Quantum Max Cut on a 3-regular graph with 14 vertices and 21 edges

On 14 qubits, hᵢⱼ = (1 − SWAPᵢⱼ)/2 projects on a singlet. Bound the top eigenvalue λ of Σ hᵢⱼ over the 21 edges 1–2, 1–9, 1–10, 2–3, 2–12, 3–4, 3–7, 4–5, 4–14, 5–6, 5–8, 6–7, 6–14, 7–8, 8–9, 9–10, 10–11, 11–12, 11–13, 12–13, 13–14.

Bounds are rounded outwards (lower ones down, upper ones up). Percentages come from the printed bounds, and the share of λ that the matching achieves is rounded down.

Any state's score bounds λ from below. A maximum cut, {1,3,5,7,9,11,12,14} | {2,4,6,8,10,13}, misses 1–9, 3–7, 11–12, and scores 18/2 as a product state. Singlets on the matching 1–10, 2–12, 3–7, 4–14, 5–6, 8–9, 11–13 leave 1/4 on the other edges, and score 7 + 14/4 = 10.5.

From above, a star of d edges has Σh ≤ (d+1)/2, so the positive parts of 2⟨h⟩ − 1 form a fractional matching. Its dual, yᵢ + yⱼ ≥ 1 with y = 1/2 on every vertex, gives λ ≤ (21 + 7)/2 = 14.

Squares of Hermitian operators are nonnegative, and expand by h² = h and {hᵢⱼ, hᵢₖ} = (hᵢⱼ + hᵢₖ − hⱼₖ)/2. Images are under (1 12)(4 7)(5 6)(8 14)(9 13)(10 11).
  (5 − 3(h₁,₂ + h₂,₁₂) − 2h₂,₃)² = 25 − 13.5(h₁,₂ + h₂,₁₂) − 10h₂,₃ − 3(h₁,₃ + h₃,₁₂) − 4.5h₁,₁₂, weight 13
  (7 − 2h₂,₃ − 4(h₃,₄ + h₃,₇))² = 49 − 16h₂,₃ − 28(h₃,₄ + h₃,₇) − 4(h₂,₄ + h₂,₇) − 8h₄,₇, weight 3
  (2 − (h₃,₄ + h₄,₅ + h₄,₁₄))² = 4 − 2(h₃,₄ + h₄,₅ + h₄,₁₄) − 0.5(h₃,₅ + h₃,₁₄ + h₅,₁₄), weight 44, 2 images
  (2 − (h₄,₅ + h₅,₆ + h₅,₈))² = 4 − 2(h₄,₅ + h₅,₆ + h₅,₈) − 0.5(h₄,₆ + h₄,₈ + h₆,₈), weight 44, 2 images
  (7 − 4(h₁,₉ + h₈,₉) − 2h₉,₁₀)² = 49 − 28(h₁,₉ + h₈,₉) − 16h₉,₁₀ − 8h₁,₈ − 4(h₁,₁₀ + h₈,₁₀), weight 2, 2 images
  (5 − 2h₁,₁₀ − h₉,₁₀ − 4h₁₀,₁₁)² = 25 − 11h₁,₁₀ − 6h₉,₁₀ − 18h₁₀,₁₁ − h₁,₉ − 4h₁,₁₁ − 2h₉,₁₁, weight 5, 2 images
  (5 − 2(h₄,₁₄ + h₆,₁₄) − 3h₁₃,₁₄)² = 25 − 11(h₄,₁₄ + h₆,₁₄) − 15h₁₃,₁₄ − 2h₄,₆ − 3(h₄,₁₃ + h₆,₁₃), weight 8, 2 images
  (3 − 2(h₁,₉ + h₁,₁₀ + h₉,₁₀))² = 9 − 6(h₁,₉ + h₁,₁₀ + h₉,₁₀), weight 19, 2 images
The weighted sum is ≥ 0, with constant 13×25 + 3×49 + 2×44×4 + 2×44×4 + 2×2×49 + 2×5×25 + 2×8×25 + 2×19×9 = 2364. Dropping non-edges, each coefficient of −h should reach 176:
  1–2, 2–12: 13×13.5 = 175.5, short by 0.5 each
  1–9, 12–13: 2×28 + 5×1 + 19×6 = 175, short by 1 each
  1–10, 11–12: 2×4 + 5×11 + 19×6 = 177
  2–3: 13×10 + 3×16 = 178
  3–4, 3–7: 3×28 + 44×2 = 172, short by 4 each
  4–5, 6–7: 2×44×2 = 176
  4–14, 7–8: 44×2 + 8×11 = 176
  5–6: 2×44×2 = 176
  5–8, 6–14: 44×2 + 8×11 = 176
  8–9, 13–14: 2×28 + 8×15 = 176
  9–10, 11–13: 2×16 + 5×6 + 19×6 = 176
  10–11: 2×5×18 = 180
Since h ≤ 1, λ ≤ (2364 + 11)/176 < 13.4944.

Diagonalization certifies 12.2040 ≤ λ ≤ 12.2041. Measured from the lower end, the stars are 15% off and these squares 11%. At level k of a hierarchy, a semidefinite program finds the best sum of squares of degree-k polynomials in Paulis or swaps:
  Pauli level 1 (49 moments): λ ≤ 17.5633, 44% off
  swap level 1 (1576 moments, 1 s): λ ≤ 12.6536, 3.7% off
  Pauli level 2 (1576 moments, 3 s): λ ≤ 12.3561, 1.2% off

Uncertified ⟨h⟩ at swap level 1 (in brackets, the top eigenstate), for one edge of each symmetry class: 0.65 (0.62) on 1–2, 0.66 (0.72) on 1–9, 0.41 (0.30) on 1–10, 0.64 (0.66) on 2–3, 0.60 (0.53) on 3–4, 0.61 (0.54) on 4–5, 0.65 (0.71) on 4–14, 0.69 (0.76) on 5–6, 0.58 (0.55) on 5–8, 0.68 (0.60) on 8–9, 0.41 (0.36) on 9–10, 0.86 (0.93) on 10–11. The relaxation puts 7.528 on the 21 pairs within {1,2,9…13}, where a total spin ≥ 1/2 allows (7 − 1)(7 + 3)/8 = 7.5. That constraint alone gains almost nothing.

By the printed squares alone, the matching achieves 10.5/13.4944 ≥ 77.8% of λ.